Vibrational levels v = 0 to 5 of ⁴⁴Ca¹²C

The ³Σ⁻ state of ⁴⁴Ca¹²C, not rotating and with electron spin ignored, is modelled in cm⁻¹ on the whole line by

H = −3.022 d²/dx² + V, V = 18600y² + 500y³ − 1000y⁴ + 200y⁵ + 2200y⁶, y = 1 − e⁻ˣ < 1.

Here x = 1.3(r − 2.297) for a bond length r in Å, and the reduced mass 9.4265 u gives the kinetic coefficient K = 3.022. V was fitted to B3LYP/def2-TZVPP energies from 2.00 to 2.80 Å (rms error 1 cm⁻¹ about its unrounded minimum) and made to keep a single well outside that range; the rounded numbers define H.

Enclose the eigenvalues E₀ < … < E₅. Could a single Morse curve have these 6 levels? All claims are about this model, not about experiment.

Bounds, including derived ones and any figure marked "at least", are rounded outwards (lower ones down, upper ones up). Unless stated otherwise, widths and differences come from the printed numbers.

A lower bound on E₅ from a trial function needs one on E₆ first. The Morse curve M = 18380(y + 0.003)² − 11 lies under V, since V − M ≈ 10.83 − 110.3y + 220y² + 500y³ − 1000y⁴ + 200y⁵ + 2200y⁶ is never negative for y ≤ 1 (Sturm's theorem). Its levels, 472.7711(v + ½) − 3.022(v + ½)² − 11, are lower bounds by the min–max principle: E₀ ≥ 224.6, E₁ ≥ 691.3, E₂ ≥ 1152.0, E₃ ≥ 1606.6, E₄ ≥ 2055.2, E₅ ≥ 2497.8 and E₆ ≥ 2934.3.

As trial functions take φ_v = exp(−(77.89 − v)x − 78.3e⁻ˣ) L_v^(155.78 − 2v)(156.6e⁻ˣ), with L a Laguerre polynomial. They are the eigenfunctions of a Morse curve close to 18528(y + 0.00115)², and their mean energies ε and variances σ² are rational. Kato's inequalities, ε − σ²/(β − ε) ≤ E_v ≤ ε + σ²/(ε − α) for E_(v−1) ≤ α < ε < β ≤ E_(v+1), pass each level's best bound so far to its neighbour. Going down, the first step is 2514.7846 − 37.36/(2934.3 − 2514.7846) for E₅. Going up from E₀ ≤ 236.250, the first step is 704.1647 + 14.98/467.9147 for E₁.

v | ε | σ² | lower | upper
0 | 236.2495 | 7.356 | 236.233 | 236.250
1 | 704.1647 | 14.98 | 704.132 | 704.197
2 | 1165.9049 | 14.42 | 1165.873 | 1165.937
3 | 1621.5424 | 13.27 | 1621.512 | 1621.572
4 | 2071.1468 | 18.69 | 2071.104 | 2071.189
5 | 2514.7846 | 37.36 | 2514.695 | 2514.869

Lehmann's method uses all functions at once: if (H − λ)(H − 2934.3) is negative on a j-dimensional space, at least j levels lie between λ and 2934.3, and as at most 6 lie below that, E_(6−j) > λ. Take exp(−(72.89 + k)x − 78.3e⁻ˣ) for k = 0, …, N − 1, which span φ₀ to φ₅ at N = 6. With Ritz values from above, the widths, in parts per million of the fundamental (467.9 cm⁻¹), are as follows. The first row is the table above, and the others are taken before rounding. Only the first row's time includes optimizing the exponents.

functions | E₀ | E₁ | E₂ | E₃ | E₄ | E₅ | time
one each | 36 | 140 | 140 | 130 | 180 | 370 | 700 ms
N = 6 | 0.0042 | 0.21 | 2.7 | 14 | 39 | 170 | 7 ms
N = 10 | <0.001 | <0.001 | <0.001 | 0.0025 | 0.087 | 0.40 | 10 ms
N = 14 | <0.001 | <0.001 | <0.001 | <0.001 | <0.001 | <0.001 | 10 ms

Combining the same 6 functions divides the width by 8600 for E₀, and by 2.2 for E₅. For v = 2 and 3, ε is provably below E_v (by up to 0.0040), so the mean alone would have been a false upper bound. The best of these enclosures for ⁴⁴Ca¹²C, rounded outwards, are:

v | E_v | E_v − 2E_(v−1) + E_(v−2)
0 | [236.23487, 236.23488] | –
1 | [704.16349, 704.16350] | –
2 | [1165.90887, 1165.90888] | [−6.18326, −6.18322]
3 | [1621.54323, 1621.54324] | [−6.11104, −6.11100]
4 | [2071.13616, 2071.13617] | [−6.04145, −6.04141]
5 | [2514.75452, 2514.75453] | [−5.97459, −5.97455]

A Morse spectrum has equal second differences, so these levels are not one. Extrapolating it from the lowest three gives 10E₂ − 15E₁ + 6E₀ for v = 5. That lies in [2514.04542, 2514.04573], and is too low by at least 0.70 cm⁻¹.

Gaps and ratios use the printed bounds unless stated. Intermediate decimals and uncertified values are each rounded from full precision.